The magnetization curve of the spin-(1, ½) Heisenberg chain with single-ion anisotropy

Each cell n ∈ ℤ has spins aₙ and bₙ of lengths 1 and ½ (ħ = 1), and

H = H₀ − h Sᶻ_total, with H₀ = Σₙ [aₙ·bₙ + bₙ·aₙ₊₁ + 0.25 (aᶻₙ)²].

Bound M, the ground state's Sᶻ per cell, for h ≥ 0.

Bounds on energies, M and h are rounded outwards (lower ones down, upper ones up). Widths come from the printed bounds.

Let e(h) be the ground-state energy per cell. At h = 1.5, the translates of

K = 0.64 a₂·b₂ + 0.36 a₃·b₃ + 0.36 b₁·a₂ + 0.64 b₂·a₃ + 0.125 (aᶻ₂)² + 0.125 (aᶻ₃)² − 0.75 aᶻ₂ − 0.75 aᶻ₃ − 0.34 bᶻ₁ − 0.82 bᶻ₂ − 0.34 bᶻ₃

add up to H. The lowest sectors of K begin at −1.216 for total Sᶻ = −½ (18 states), −2.0186 for ½ (18), −2.0189 for 3/2 (12) and −1.894 for 5/2 (5). So e(1.5) ≥ −2.019.

Below, L ≤ e comes in the same way from clusters of up to nine spins, with optimized weights. These are separate certificates, which are not printed, and L(1.5) = −2.0035 improves on the bound from K. A matrix-product state with ⟨H₀⟩ ≤ ε and magnetization m (both rounded safely) gives e ≤ U = ε − hm, rounded up. Reversing all spins shows that M ≥ 0 for h > 0. A ground state at h is a trial state at h′, so (h′ − h)M ≤ U(h) − L(h′), and the best h′ on each side gives the last column. A cluster certificate proves M = 1.5 for h > 3.089.

h | ε | m | U | L | proved M
0 | −1.3224 | 0 | −1.3224 | −1.336 | within ±0.25
0.25 | −1.2611 | 0.4566 | −1.3752 | −1.384 | 0.15 to 0.51
0.5 | −1.25 | 0.5 | −1.5 | −1.5029 | 0.464 to 0.503
0.75 | −1.25 | 0.5 | −1.625 | −1.627 | 0.488 to 0.505
1 | −1.25 | 0.5 | −1.75 | −1.7521 | 0.494 to 0.507
1.25 | −1.25 | 0.5 | −1.875 | −1.8772 | 0.496 to 0.514
1.5 | −1.25 | 0.5 | −2 | −2.0035 | 0.497 to 0.564
1.75 | −1.1083 | 0.5821 | −2.1269 | −2.141 | 0.49 to 0.73
2 | −0.8238 | 0.7352 | −2.2942 | −2.308 | 0.61 to 0.86
2.25 | −0.5932 | 0.8437 | −2.4915 | −2.509 | 0.73 to 0.95
2.5 | −0.3323 | 0.9535 | −2.716 | −2.728 | 0.82 to 1.07
2.75 | 0.0082 | 1.083 | −2.97 | −2.983 | 0.96 to 1.20
3 | 0.5796 | 1.2808 | −3.2628 | −3.2691 | 1.11 to 1.45
3.25 | 1.25 | 1.5 | −3.625 | −3.625 | 1.5

The trial energy −1.25 − 0.5h exceeds L(0.5) by at most 0.0029 and L(1.5) by at most 0.0035, so 0.5 − 0.0029/(h − 0.5) ≤ M ≤ 0.5 + 0.0035/(1.5 − h) in between. For 0.75 ≤ h ≤ 1.25, this keeps M within 0.488 to 0.514, where 1/2 is 1/3 of saturation. The trial state at h = 0.5 has, averaged over n, ⟨aᶻₙ⟩ = 0.757, ⟨bᶻₙ⟩ = −0.257, ⟨aₙ·bₙ⟩ = −0.725, ⟨bₙ·aₙ₊₁⟩ = −0.725 and ⟨(aᶻₙ)²⟩ = 0.799.

At h = 1, the rows 0.5 and 1.5 give (−1.5029 + 1.75)/0.5 ≤ M ≤ (−1.75 + 2.0035)/0.5. That interval depends on the cluster (a run of sites in the order a₁, b₁, a₂, …) as follows.

best of up to three clusters of each length, by the sum of both L | L(0.5) | L(1.5) | M(1) | width, as a part of saturation | time
a₁b₁a₂ | −1.585 | −2.236 | 0.33 to 0.98 | 43% | 0.02 s
a₁…b₂ | −1.56 | −2.061 | 0.38 to 0.63 | 17% | 0.07 s
a₁…a₃ | −1.515 | −2.036 | 0.47 to 0.58 | 7.3% | 0.07 s
a₁…b₃ | −1.515 | −2.016 | 0.470 to 0.532 | 4.1% | 0.2 s
b₁…b₄ | −1.51 | −2.007 | 0.480 to 0.514 | 2.3% | 0.5 s
a₁…b₄ | −1.5056 | −2.0062 | 0.488 to 0.513 | 1.7% | 2 s
first table (up to 9 spins) | −1.5029 | −2.0035 | 0.494 to 0.507 | 0.87% | 3 s

The rounded table can't prove an exactly flat plateau, but it limits how wide one can be. A state of magnetization M has ⟨H₀⟩ ≥ L + hM for every row of the first table. To be a ground state it must lie at or below every trial energy, which is possible only between the fields listed here for chosen values of M.

M | ⟨H₀⟩ ≥ | lowest h | highest h
0 | −1.336 | 0 | (−1.2611 + 1.336)/0.4566 ≤ 0.17
1/2 | −1.252 | (−1.252 + 1.2611)/(0.5 − 0.4566) ≥ 0.20 | (−1.1083 + 1.252)/(0.5821 − 0.5) ≤ 1.76
1 | −0.228 | (−0.228 + 0.5932)/(1 − 0.8437) ≥ 2.33 | (0.0082 + 0.228)/(1.083 − 1) ≤ 2.85